The terms of spin 1/2 of f³ with a reversed quadrupole force: a test of Hund's first rule by pair counting

Three electrons occupy the 14 states of one l = 3 shell, without spin–orbit coupling. They interact with the Slater–Condon parameters F₂ = −10, F₄ = 9 and F₆ = 1 (F₂ = F²/225, F₄ = F⁴/1089, F₆ = F⁶/7361.64, and F⁰ is dropped). Bound E, the lowest of the twelve terms of spin 1/2, and compare it with the term that Hund's rules pick.

After allowing for any numerical error, bounds are rounded outwards (lower ones down, upper ones up). Gaps and percentages come from the printed numbers.

H = Σ V_λ n_λ, where n_λ counts the pairs of orbital angular momentum λ, and the V_λ for λ = 0, 1, … are
¹S: 60 F₂ + 198 F₄ + 1716 F₆ = 2898
³P: 45 F₂ + 33 F₄ − 1287 F₆ = −1440
¹D: 19 F₂ − 99 F₄ + 715 F₆ = −366
³F: −10 F₂ − 33 F₄ − 286 F₆ = −483
¹G: −30 F₂ + 97 F₄ + 78 F₆ = 1251
³H: −25 F₂ − 51 F₄ − 13 F₆ = −222
¹I: 25 F₂ + 9 F₄ + F₆ = −168
Hund's term ⁴I occurs once and contains the determinant with m = 3, 2, 1 up. That has n₃ = 2/3 and n₅ = 7/3, so E(⁴I) = −840. Likewise m = 3, 2 up and m = 3 down is a ²L state with n₅ = 3/2 and n₆ = 3/2, so E ≤ −585.

Minimizing ⟨H⟩ over mean n_λ ≥ 0, under conditions that every state obeys, bounds E from below. Of the 3 pairs, spin 1/2 makes Y = n₁ + n₃ + n₅ = S(S + 1)/2 + 3·3·1/8 = 3/2 triplets. So E ≥ −2709, at n₁ = 3/2 and n₂ = 3/2. The squares of the charge and spin multipoles of rank k ≤ 6 can't be negative: G_k = 3 + 2 Σ R_k n_λ ≥ 0 and G′_k = 9 + 2 (Σ_(λ odd) − 3 Σ_(λ even)) R_k n_λ ≥ 0, with the 6j symbol R_k = 7(−1)^λ{3 3 λ; 3 3 k}. With v particles unpaired (the seniority), the quasi-spin Casimir gives n₀ = (3 − v)(13 − v)/28. The levels divide into 1 with v = 1 and 11 with v = 3, so n₀ ≤ 6/7.

Each step imposes the violated condition that raises the bound most.
1. G₁ = 3 − (12 n₀ + 11 n₁ + 9 n₂ + 6 n₃ + 2 n₄ − 3 n₅ − 9 n₆)/6 is −2 there. Imposing G₁ ≥ 0 gives E ≥ −2577, at n₁ = 3/2, n₂ = 5/6 and n₆ = 2/3.
Now all 13 hold. The linear program's multipliers give a certificate, in which no term after the first is negative in this sector. Using Σ n_λ = 3,
H = −2577 + 3297 n₀ + 902 n₃ + 1540 n₄ + 1064 n₅ + 66 G₁ − 1052 (Y − 3/2) ≥ −2577.

The best S = 1/2 vector in 17 determinants, with n_λ ≈ 0.03, 1.34, 0.52, 0.02, 0.09, 0.14, 0.85, gives E ≤ −2094. Its excess of 483 over −2577 comes from the certificate's terms (multiplier times value in the unrounded state), led by 1064·0.144 for n₅ (31.7%), 1540·0.0870 for n₄ (27.7%), 3297·0.0338 for n₀ (23.1%), 66·1.00 for G₁ (13.7%) and 902·0.0197 for n₃ (3.7%). The linear program (1 ms) leaves a gap of 39% of 1254, that vector's distance to ⁴I. For O cubic in the fermion operators, O†O + OO† ≥ 0 has no three-body part. These T1 and T2 conditions (80 ms) don't change the figure.
So −1737 ≤ E − E(⁴I) ≤ −1254. The trial state proves that ⁴I isn't the ground term.

Lower and upper bounds on the lowest term of each spin, measured from ⁴I:
S | how many | linear program | + T1, T2 | at most
3/2 | 5 | −2175 | −1910 | −1565
1/2 | 12 | −1737 | −1737 | −1254
These bounds leave S = 3/2 or 1/2 open for the ground state.